Anticommuting sets for a compass model on an infinite chain of period two

Each site has a spin ½ with Pauli matrices X, Y, Z, and a string is a product of these. H is the sum of h over all shifts of the site numbers by multiples of 2. Enclose the ground-state energy per cell, e₀, for
  (a) h = 2Z₁Z₂ + X₂X₃
  (b) h = 3X₁X₂ + Z₂Z₃
  (c) h = X₁X₂ + Z₂Z₃

Bounds are rounded outwards (lower ones down, upper ones up). Percentages come from the rounded numbers as printed.

(a) Giving each term its own lowest eigenvalue, e₀ ≥ −3. After averaging the state over shifts, a string and its shifts have the same mean. These terms anticommute:
  Z₁Z₂ with X₂X₃
  X₂X₃ with Z₃Z₄
A sum Σ aP of mutually anticommuting strings squares to Σ a², so it is at least −√(Σ a²). Splitting the terms into such groups,
  2Z₁Z₂ + X₂X₃ ≥ −√(4 + 1) = −√5
and e₀ ≥ −√5 ≥ −2.2361.

For an upper bound, start from the uniform mixture with Z₁Z₂ = Z₃Z₄ = −1, repeated every four sites. With c = cos θ and s = sin θ, U = exp(iθG/2) has U†PU = cP + i·sPG if P anticommutes with G. Apply U, with all its repeats, in turn for
  G = Z₃Y₄X₅, c₁ = 40/41, s₁ = −9/41
  G = X₂Y₃Z₄, c₂ = 40/41, s₂ = −9/41
Only products of the fixed strings have nonzero means in the starting state, so ⟨Z₁Z₂⟩ = ⟨Z₃Z₄⟩ = −c₁c₂ = −1600/1681, ⟨X₂X₃⟩ = c₁s₂ = −360/1681, ⟨X₄X₅⟩ = s₁c₂ = −360/1681. The terms of h and of its shift by 2 give e₀ ≤ [2·(−1600/1681) − 360/1681 + 2·(−1600/1681) − 360/1681]/2 = −3560/1681 ≤ −2.1177.

Hence −2.2361 ≤ e₀ ≤ −2.1177, a gap of 5.6% of the trial energy's depth below the spectrum's mean (at 0). A ring of 12 sites gives −2.128 (uncertified).

(b) Term by term, e₀ ≥ −4. These terms anticommute:
  X₁X₂ with Z₂Z₃
  Z₂Z₃ with X₃X₄
Grouping the terms,
  3X₁X₂ + Z₂Z₃ ≥ −√(9 + 1) = −√10
and e₀ ≥ −√10 ≥ −3.1623.

For an upper bound, start from the uniform mixture with X₁X₂ = X₃X₄ = −1, repeated every four sites. Apply U, with all its repeats, in turn for
  G = X₃Y₄Z₅, c₁ = 40/41, s₁ = 9/41
  G = Z₂Y₃X₄, c₂ = 40/41, s₂ = 9/41
Then ⟨X₁X₂⟩ = ⟨X₃X₄⟩ = −c₁c₂ = −1600/1681, ⟨Z₂Z₃⟩ = −c₁s₂ = −360/1681, ⟨Z₄Z₅⟩ = −s₁c₂ = −360/1681. The terms of h and of its shift by 2 give e₀ ≤ [3·(−1600/1681) − 360/1681 + 3·(−1600/1681) − 360/1681]/2 = −5160/1681 ≤ −3.0696.

Hence −3.1623 ≤ e₀ ≤ −3.0696, a gap of 3.0% of the trial energy's depth below the spectrum's mean (at 0). A ring of 12 sites gives −3.084.

(c) Term by term, e₀ ≥ −2. Grouping the terms,
  X₁X₂ + Z₂Z₃ ≥ −√(1 + 1) = −√2
and e₀ ≥ −√2 ≥ −1.4143.

For an upper bound, take the state (unnormalized, with Z = 1 on ↑), repeated every two sites:
  |↑↓⟩ − 4|↓↑⟩ on sites 1 and 2, with ⟨Z₁⟩ = −15/17, ⟨Z₂⟩ = 15/17, ⟨X₁X₂⟩ = −8/17
A term's mean is the product of its parts' means in the blocks. This gives ⟨h⟩ = −8/17 + (15/17)·(−15/17) = −361/289 ≤ −1.2491.

Hence −1.4143 ≤ e₀ ≤ −1.2491, a gap of 13% of the trial energy's depth below the spectrum's mean (at 0). A ring of 12 sites gives −1.288.